Li₄He¹³⁺ as a centred tetrahedron: a lower bound from the local energy of a combination of Slater functions

An electron moves around these fixed nuclei, with positions (x, y, z) in bohr:
  1: charge 2 at (0, 0, 0)
  2: charge 3 at (1.14, 0, 0.81)
  3: charge 3 at (0, 1.14, −0.81)
  4: charge 3 at (0, −1.14, −0.81)
  5: charge 3 at (−1.14, 0, 0.81)
E is the ground-state energy. In atomic units, without the constant repulsion between the nuclei, H = −∇²/2 + V, where V is the sum over the nuclei of −(charge)/(distance from the nucleus). Write Δ for ∇².
A variational calculation with many Gaussians gives E ≈ −10.854 (computed). The task is to prove a lower bound without a basis set.

Terms that are alike share a coefficient, and are written as sums:
  Σ is over all the nuclei
  Σ_A is over nucleus 1
  Σ_B is over nuclei 2, 3, 4 and 5
  Σ_K is over the pairs (1, 2), (1, 3), (1, 4) and (1, 5), 1.4 apart
Inside a sum, a is the electron's distance from the first nucleus and b from the second. So |∇a| = 1 and Δa = 2/a, and c = ∇a·∇b is the cosine of the angle between the directions to the two nuclei. Also r² = x² + y² + z².

For a positive function P, which may have cusps but no kink across a surface, the local energy of φ = P is
  W = Hφ/φ = V − ΔP/(2P).
For any state ψ, integration by parts gives ⟨ψ|H − W|ψ⟩ = ∫|∇ψ − ψ∇φ/φ|²/2 ≥ 0, so E ≥ inf W (Barta's inequality). If P is a linear combination of fixed functions, W ≥ a given bound is one linear constraint on the coefficients for each point, so the best bound comes from linear programs, and needs no integrals. Only a few constraints are active. Adding a multiple of f to P changes W at the rate ((V − W)f − Δf/2)/P. The sum of these rates, weighted by the active constraints' Lagrange multipliers, is the rate at which the best bound starts to change, so it gives the coefficient's sign. The exception is an f that outgrows P far away, as a negative coefficient would then make P negative. Limits are for ε → 0⁺. Where W diverges, the constraint is that its leading coefficient is not negative, and the rates are those of that coefficient. The rates use the printed coefficients. Multipliers and optimized values are only computed. The multipliers add up to 1, apart from those where W diverges, and negligible ones are left out. “Proved” means that P > 0 and W ≥ the bound were verified for all configurations by interval arithmetic on boxes, with 1/r as a coordinate far away, and with each pole bounded through its coefficient. Proved bounds are rounded down, and the gaps and their percentages come from the bounds and E as printed.

Far away, W tends to −k²/2 if P falls off as exp(−kr), so the bound can only approach E if k ≤ √(−2E) ≈ 4.66. Start with equal orbitals on all the nuclei, P = Σ(exp(−4.3a)). At a nucleus, W has a pole with coefficient 4.3/P minus the charge. For one nucleus of each kind:
  nucleus 1: P ≈ 1.010, coefficient 2.257
  nucleus 2: P ≈ 1.003, coefficient 1.287
No pole is negative, and E ≥ −15.5 is proved, which leaves a gap of 4.6 to the computed E. W is lowest at (0.6, 0, 0.4), 0.68 from nucleus 2, which is constraint (1).

Each new term comes from a scan of simple ones, with exponents and constants sized from the variational calculation. Every candidate in turn is added, with all the coefficients roughly optimized, and is set aside if that fails or makes them very large. One of the rest is picked by how close its bound comes to the computed E, with a penalty for a long formula. The other candidates shown are sampled afterwards, favouring those that gain, but leaving out any that beat it or nearly tie. Pairs of the candidates shown are tried too, though some may be skipped. A pair is kept only if it looks clearly better than those tried that include the term picked and have no tiny coefficient. The search also tries dropping a term that it added earlier. These tries are reported only when they are adopted.

Round 1. About 50 candidates are tried for a term βf, including these:
  f = r² exp(−4.3√(0.3 + r²)), Δf = (6 + 18.49r⁴/(0.3 + r²) + 4.3r⁴/((0.3 + r²)√(0.3 + r²)) − 30.1r²/√(0.3 + r²)) exp(−4.3√(0.3 + r²)). It outgrows P far away, so β ≥ 0.
  f = Σ_K(exp(−3a − 3b)), Δf = Σ_K((−6/a − 6/b + 18 + 18c) exp(−3a − 3b)).
  f = Σ_K(ab exp(−2.15a − 2.15b)), Δf = Σ_K((2a/b + 2b/a − 4.3a(2 + c) − 4.3b(2 + c) + 2c + 9.245ab(1 + c)) exp(−2.15a − 2.15b)). It outgrows P far away, so β ≥ 0.
  f = Σ_K((a + b) exp(−2.15a − 2.15b)), Δf = Σ_K((2/a − 4.3(a + b)/a + 2/b − 4.3(a + b)/b − 8.6(1 + c) + 9.245(1 + c)(a + b)) exp(−2.15a − 2.15b)). It outgrows P far away, so β ≥ 0.
With all the coefficients optimized again:
  f | rate at (1) | best β | bound
  r² exp(−4.3√(0.3 + r²)) | 0.70 | 6.4 | −13.2
  Σ_K(exp(−3a − 3b)) | 1.6 | 0.97 | −15.2
  Σ_K(ab exp(−2.15a − 2.15b)) | 2.4 | 3.6 | −12.9
  Σ_K((a + b) exp(−2.15a − 2.15b)) | 5.6 | 4.6 | −11.4
Keep Σ_K((a + b) exp(−2.15a − 2.15b)), so that P = Σ(exp(−4.3a)) + β Σ_K((a + b) exp(−2.15a − 2.15b)).
With β = 5, E ≥ −11.44 is proved, which leaves a gap of 0.59.
At the optimum, the active constraint is:
  (1) (0, 0.9, −0.64), 0.29 from nucleus 3: multiplier 1

Round 2. About 50 candidates are tried for a term γf, including these:
  f = exp(−4.3√(1 + r²)), Δf = (18.49r²/(1 + r²) + 4.3r²/((1 + r²)√(1 + r²)) − 12.9/√(1 + r²)) exp(−4.3√(1 + r²)).
  f = Σ_K((a + b)² exp(−2.15a − 2.15b)), Δf = Σ_K((4(a + b)/a − 4.3(a + b)²/a + 4(a + b)/b − 4.3(a + b)²/b + 4(1 + c) − 17.2(1 + c)(a + b) + 9.245(1 + c)(a + b)²) exp(−2.15a − 2.15b)). It outgrows P far away, so γ ≥ 0.
  f = r² exp(−4.3√(0.3 + r²)). It outgrows P far away, so γ ≥ 0.
  f = Σ_B(a exp(−4.3a)), Δf = Σ_B((2/a − 17.2 + 18.49a) exp(−4.3a)).
  f = Σ_B(a² exp(−6a)), Δf = Σ_B((6 − 36a + 36a²) exp(−6a)).
With all the coefficients optimized again:
  f | rate at (1) | best γ | bound
  exp(−4.3√(1 + r²)) | −0.016 | −9.4 | −11.37
  Σ_K((a + b)² exp(−2.15a − 2.15b)) | −0.58 | no gain (meaning under about 1% of what is left to gain)
  r² exp(−4.3√(0.3 + r²)) | −0.036 | no gain
  Σ_B(a exp(−4.3a)) | 0.40 | 0.60 | −11.23
  Σ_B(a² exp(−6a)) | 0.075 | 1.5 | −11.31
Keep Σ_B(a exp(−4.3a)), so that P = Σ(exp(−4.3a)) + β Σ_K((a + b) exp(−2.15a − 2.15b)) + γ Σ_B(a exp(−4.3a)).
With γ = 0.6 and β = 4.8, E ≥ −11.24 is proved, which leaves a gap of 0.39.
At the optimum, the active constraints are:
  (1) (0.4, 0, −0.3), 0.50 from nucleus 1: multiplier 0.62
  (2) (0.95, 0, 0.68), 0.23 from nucleus 2: multiplier 0.38

Round 3. About 50 candidates are tried for a term δf, including these:
  f = Σ_A(a³ exp(−4.3a)), Δf = Σ_A((12a − 34.4a² + 18.49a³) exp(−4.3a)). It outgrows P far away, so δ ≥ 0.
  f = Σ_K(exp(−4.3a − 2.15b)), Δf = Σ_K((−8.6/a − 4.3/b + 4.6225(5 + 4c)) exp(−4.3a − 2.15b)).
  f = Σ_K(exp(−4.3b)/(2 + a)), Δf = Σ_K((−8.6/(b(2 + a)) + 18.49/(2 + a) − 2/(a(2 + a)²) + 8.6c/(2 + a)² + 2/(2 + a)³) exp(−4.3b)).
  f = Σ_A(exp(−4.3a)/(2 + a)), Δf = Σ_A((−8.6/(a(2 + a)) + 18.49/(2 + a) − 2/(a(2 + a)²) + 8.6/(2 + a)² + 2/(2 + a)³) exp(−4.3a)).
  f = Σ_K(exp(−2.15a − 2.15b)/(a + b)), Δf = Σ_K((−4.3/(a(a + b)) − 4.3/(b(a + b)) + 9.245(1 + c)/(a + b) − 2/(a(a + b)²) − 2/(b(a + b)²) + 8.6(1 + c)/(a + b)² + 4(1 + c)/(a + b)³) exp(−2.15a − 2.15b)).
  f = Σ_K(ab exp(−2.15a − 2.15b)). It outgrows P far away, so δ ≥ 0.
  f = Σ_A(a exp(−4.3a)), Δf = Σ_A((2/a − 17.2 + 18.49a) exp(−4.3a)).
With all the coefficients optimized again:
  f | rates at (1), (2) | weighted sum | best δ | bound
  Σ_A(a³ exp(−4.3a)) | −0.00025, −0.088 | −0.034 | no gain
  Σ_K(exp(−4.3a − 2.15b)) | −0.11, 0.0086 | −0.065 | −0.25 | −11.22
  Σ_K(exp(−4.3b)/(2 + a)) | −0.039, 0.46 | 0.15 | 1.6 | −11.11
  Σ_A(exp(−4.3a)/(2 + a)) | −0.19, −0.038 | −0.13 | −1.1 | −11.10
  Σ_K(exp(−2.15a − 2.15b)/(a + b)) | −0.095, 0.30 | 0.055 | 0.94 | −11.20
  Σ_K(ab exp(−2.15a − 2.15b)) | 0.085, −0.28 | −0.054 | no gain
  Σ_A(a exp(−4.3a)) | 0.22, −0.10 | 0.098 | 0.50 | −11.20
Some of their pairs, including the one that looked best, as δf + ηg:
  f | g | best δ, η | bound
  Σ_A(exp(−4.3a)/(2 + a)) | Σ_A(a exp(−4.3a)) | −1.1, 0.040 | −11.10
  Σ_K(exp(−2.15a − 2.15b)/(a + b)) | Σ_A(a exp(−4.3a)) | 1.0, 0.51 | −11.16
  Σ_K(exp(−4.3b)/(2 + a)) | Σ_A(a exp(−4.3a)) | 2.3, 0.71 | −11.04
  Σ_A(exp(−4.3a)/(2 + a)) | Σ_K(exp(−2.15a − 2.15b)/(a + b)) | −1.1, 0.67 | −11.08
Keep Σ_K(exp(−4.3b)/(2 + a)) and Σ_A(a exp(−4.3a)), so that P = Σ(exp(−4.3a)) + β Σ_K((a + b) exp(−2.15a − 2.15b)) + γ Σ_B(a exp(−4.3a)) + δ Σ_K(exp(−4.3b)/(2 + a)) + η Σ_A(a exp(−4.3a)).
With η = 0.7, δ = 2.3, γ = 0.7 and β = 9, E ≥ −11.042 is proved, which leaves a gap of 0.19.
At the optimum, the active constraints are:
  (1) (0, 1, 0.7), 1.2 from nucleus 1: multiplier 0.68
  (2) (0.2, 0, 0.1), 0.22 from nucleus 1: multiplier 0.16
  (3) (0, 0.94, −0.67), 0.24 from nucleus 3: multiplier 0.11
  (4) (0, 1.1, −1.2), 0.39 from nucleus 3: multiplier 0.05

Round 4. So far k = 4.3. Try other values in P = Σ(exp(−ka)) + β Σ_K((a + b) exp(−0.5ka − 0.5kb)) + γ Σ_B(a exp(−ka)) + δ Σ_K(exp(−kb)/(2 + a)) + η Σ_A(a exp(−ka)), optimizing the coefficients for each:
  k = 3.3: −11.614
  k = 3.7: −11.396
  k = 4: set aside (meaning that the optimization failed, or made a coefficient far larger)
  k = 4.3: −11.036
  k = 4.6: −11.673
So k stays at 4.3.

Round 5. About 45 candidates are tried for a term ζf, including these:
  f = r² exp(−4.3√(1 + r²)), Δf = (6 + 18.49r⁴/(1 + r²) + 4.3r⁴/((1 + r²)√(1 + r²)) − 30.1r²/√(1 + r²)) exp(−4.3√(1 + r²)). It outgrows P far away, so on its own it needs ζ ≥ 0.
  f = Σ_A(exp(−6a)), Δf = Σ_A((36 − 12/a) exp(−6a)).
  f = Σ_K((a − b)² exp(−2.15a − 2.15b)), Δf = Σ_K((4(a − b)/a − 4.3(a − b)²/a − 4(a − b)/b − 4.3(a − b)²/b + 4(1 − c) + 9.245(1 + c)(a − b)²) exp(−2.15a − 2.15b)).
  f = Σ_K(ab exp(−3a − 3b)), Δf = Σ_K((2a/b + 2b/a − 6a(2 + c) − 6b(2 + c) + 2c + 18ab(1 + c)) exp(−3a − 3b)).
With all the coefficients optimized again:
  f | rates at (1), (2), (3), (4) | weighted sum | best ζ | bound
  r² exp(−4.3√(1 + r²)) | 0.025, −0.014, −0.0078, −0.0027 | 0.014 | 3.5 | −10.999
  Σ_A(exp(−6a)) | −0.030, 0.27, −0.014, −0.0015 | 0.021 | no gain
  Σ_K((a − b)² exp(−2.15a − 2.15b)) | −0.044, 0.33, 0.15, 0.0057 | 0.040 | 0.37 | −11.029
  Σ_K(ab exp(−3a − 3b)) | −0.010, −0.022, −0.024, 0.0012 | −0.013 | −7.9 | −10.974
Some of their pairs, including the one that looked best, as ζf + κg:
  f | g | best ζ, κ | bound
  r² exp(−4.3√(1 + r²)) | Σ_A(exp(−6a)) | 43, 4.1 | −10.924
  r² exp(−4.3√(1 + r²)) | Σ_K(ab exp(−3a − 3b)) | 1.6, −8.1 | −10.971
  Σ_A(exp(−6a)) | Σ_K((a − b)² exp(−2.15a − 2.15b)) | −0.59, 1.0 | −11.019
  Σ_K((a − b)² exp(−2.15a − 2.15b)) | Σ_K(ab exp(−3a − 3b)) | −0.16, −7.3 | −10.972
Keep r² exp(−4.3√(1 + r²)) and Σ_A(exp(−6a)), so that P = Σ(exp(−4.3a)) + β Σ_K((a + b) exp(−2.15a − 2.15b)) + γ Σ_B(a exp(−4.3a)) + δ Σ_K(exp(−4.3b)/(2 + a)) + η Σ_A(a exp(−4.3a)) + ζr² exp(−4.3√(1 + r²)) + κ Σ_A(exp(−6a)).
With κ = 4, ζ = 43, η = 14.6, δ = 14.7, γ = 3.8 and β = 22, E ≥ −10.927 is proved, which leaves a gap of 0.073.
At the optimum, the active constraints are:
  (1) (0.5, 0, −0.4), 0.64 from nucleus 1: multiplier 0.51
  (2) (0.4, 0, 0.3), 0.50 from nucleus 1: multiplier 0.23
  (3) (0, 1.3, −0.92), 0.19 from nucleus 3: multiplier 0.11
  (4) (0.9, 0, 1.2), 0.46 from nucleus 2: multiplier 0.1
  (5) (0, 0.8, −0.6), 0.40 from nucleus 3: multiplier 0.05
  (6) (ε, 0, 0), on nucleus 1: the coefficient of 1/ε in W, multiplier 0.16

Round 6. About 30 candidates are tried for a term νf, including these:
  f = Σ_K(exp(−2.15a − 4.3b)), Δf = Σ_K((−4.3/a − 8.6/b + 4.6225(5 + 4c)) exp(−2.15a − 4.3b)).
  f = Σ_K(exp(−2.15a − 2.15b)), Δf = Σ_K((−4.3/a − 4.3/b + 9.245(1 + c)) exp(−2.15a − 2.15b)).
  f = Σ_A(a exp(−6a)), Δf = Σ_A((2/a − 24 + 36a) exp(−6a)).
  f = Σ_K(exp(−2.15a − 2.15b)/(a + b)).
  f = Σ_K((a − b)² exp(−2.15a − 2.15b)).
With all the coefficients optimized again:
  f | rates at (1), (2), (3), (4), (5), (6) | weighted sum | best ν | bound
  Σ_K(exp(−2.15a − 4.3b)) | −0.0056, 0.0053, −0.028, −0.016, 0.044, 0.00013 | −0.0041 | −2.2 | −10.921
  Σ_K(exp(−2.15a − 2.15b)) | −0.015, 0.028, −0.041, −0.012, 0.050, 0.0026 | −0.0040 | −0.39 | −10.923
  Σ_A(a exp(−6a)) | −0.0097, 0.00046, −0.00066, −0.0012, −0.0072, −0.089 | −0.020 | −1.1 | −10.910
  Σ_K(exp(−2.15a − 2.15b)/(a + b)) | −0.022, 0.035, −0.032, −0.015, 0.064, 0.011 | −0.0032 | no gain
  Σ_K((a − b)² exp(−2.15a − 2.15b)) | −0.021, −0.044, 0.00048, 0.0046, −0.019, 0.054 | −0.013 | −1.7 | −10.916
Keep Σ_A(a exp(−6a)), so that P = Σ(exp(−4.3a)) + β Σ_K((a + b) exp(−2.15a − 2.15b)) + γ Σ_B(a exp(−4.3a)) + δ Σ_K(exp(−4.3b)/(2 + a)) + η Σ_A(a exp(−4.3a)) + ζr² exp(−4.3√(1 + r²)) + κ Σ_A(exp(−6a)) + ν Σ_A(a exp(−6a)).
With ν = −1.1, κ = 3.4, ζ = 36, η = 13.2, δ = 13.3, γ = 3.51 and β = 20.4, E ≥ −10.912 is proved, which leaves a gap of 0.058.

In all, P = Σ(exp(−4.3a)) + 20.4 Σ_K((a + b) exp(−2.15a − 2.15b)) + 3.51 Σ_B(a exp(−4.3a)) + 13.3 Σ_K(exp(−4.3b)/(2 + a)) + 13.2 Σ_A(a exp(−4.3a)) + 36r² exp(−4.3√(1 + r²)) + 3.4 Σ_A(exp(−6a)) − 1.1 Σ_A(a exp(−6a))
gives E ≥ −10.912. The gap is 0.53% of the binding energy, −E.